Ground state of 16 particles with the Yukawa repulsion exp(−r)/r on a sphere under gravity

16 identical classical particles lie on the sphere ρ² + z² = 1, each with the energy U = 5(1 + z) (ρ is the distance from the z axis). Each of the 120 pairs adds v = exp(−r)/r, with r the straight-line distance. Enclose the lowest energy E₀ over all configurations.

Bounds are rounded outwards (lower ones down, upper ones up). Gaps come from the printed bounds.

The tangent in r² at r = 1.46 gives v ≥ 0.35471 − 0.091787r² (rounded outwards). All points lie in a ball of squared radius 1, so Σ_pairs r² ≤ 256, while U ≥ 0, and E₀ ≥ 19.0.

The best of 600 numerical descents (point group Cs), with its particles grouped by place on the meridian, and with distances and energies from the unrounded positions:
particles | ρ | z | azimuths φ (°) | nearest r | ΣU | Σv within
7 | 0.96 to 0.99 | −0.29 to −0.16 | 0 56 101 149 211 259 304 | 0.65 to 0.68 | 27.041 | 5.212
7 | 0.59 to 0.78 | −0.81 to −0.62 | 26 77 130 180 230 283 334 | 0.58 to 0.62 | 9.776 | 9.815
2 | 0.26 | −0.965 | 0 180 | 0.524 | 0.349 | 1.131
Pairs between rows add 16.549 (1 with 2), 3.379 (1 with 3), 9.604 (2 with 3). The total, verified and rounded up, gives E₀ ≤ 82.856.

Let K(x, x′) = Σ_m K_m(s, s′) cos m(φ − φ′), s being the place on the meridian. If each K_m is a positive semidefinite form in a few functions of s, then Σ_ij K, with i = j included, is a sum of squares. Subtracting it and sharing the one-body terms among the pairs gives E₀ ≥ 120 min [v − 2K(x, x′) + W(x) + W(x′)] with W = [U − K(x, x)]/15. With functions adapted to the trial configuration above, a semidefinite program picks K at sampled positions, and the minimum is then bounded rigorously on small cells that cover all positions. Its dual, the relaxed optimum, is a pair distribution that no configuration need have. The table gives its (uncertified) particle count and mean z in zones cut midway between the rows above. Gaps are relative to 16a|v′(a)| = 22.9, with a = 0.612 the median nearest distance.
functions for m = 0, 1, … | relaxed optimum | lower bound | gap | seconds
4 2 1 | 5.67 at −0.35, 7.11 at −0.63, 3.22 at −0.99 | 72.86 | 44% | 4.4
6 3 2 1 1 | 3.27 at −0.1, 9.57 at −0.62, 3.16 at −0.95 | 78.46 | 19% | 5.7
8 5 4 3 2 1 1 | 6.28 at −0.24, 7.58 at −0.69, 2.14 at −0.94 | 81.948 | 4.0% | 6.5
10 8 7 6 5 4 2 1 1 | 7.78 at −0.26, 6.33 at −0.75, 1.89 at −0.97 | 82.699 | 0.69% | 7.8
13 11 10 9 8 7 6 5 4 3 1 1 | 7.41 at −0.25, 6.65 at −0.73, 1.94 at −0.96 | 82.772 | 0.37% | 17

A harmonic costs nothing on a thin ring where its own sum vanishes. On the trial's first row of 7, the unrounded angles give Σ_ij cos m(φ − φ′) = 0.0006, 0.43, 0.03, 0.002, 2.35, 0.0007, 39.28, 0.13, 7.96, 0.84, 0.21 for m = 1 to 11. Of the best kernel's gap of 0.084 (with shares from unrounded values), 14% is the trial's Σ_ij K, led by m = 0 (5%) and m = 2 (5%). Passing from sampled positions to whole cells loses 57%, and the rest is pairs above the minimum.

The number n of particles with z > cos(21π/32) ≈ −0.471 is 7 in the trial and 7.41 in the best kernel's relaxed optimum. Once n is fixed, pairs with two, one or no particles there can have separate minima. For n = 7 a new kernel gives 21 × 0.689807 + 63 × 0.689914 + 36 × 0.690056 ≥ 82.792. One more kernel is made for n = 0 to 6 together and one for n = 8 to 16 together (52 s in all), and each n takes the best bound from any kernel, the earlier ones included:
n | E, at least
0 to 3 | 82.881
4 | 82.855
5 | 82.830
6 | 82.805
7 | 82.792
8 | 82.795
9 | 82.809
10 | 82.823
11 | 82.837
12 | 82.850
13 to 16 | 82.862
Bounds above 82.856 rule out all but n = 4 to 12 for a ground state. In all, 82.792 ≤ E₀ ≤ 82.856, a gap of 0.28% against the tangent's 279%.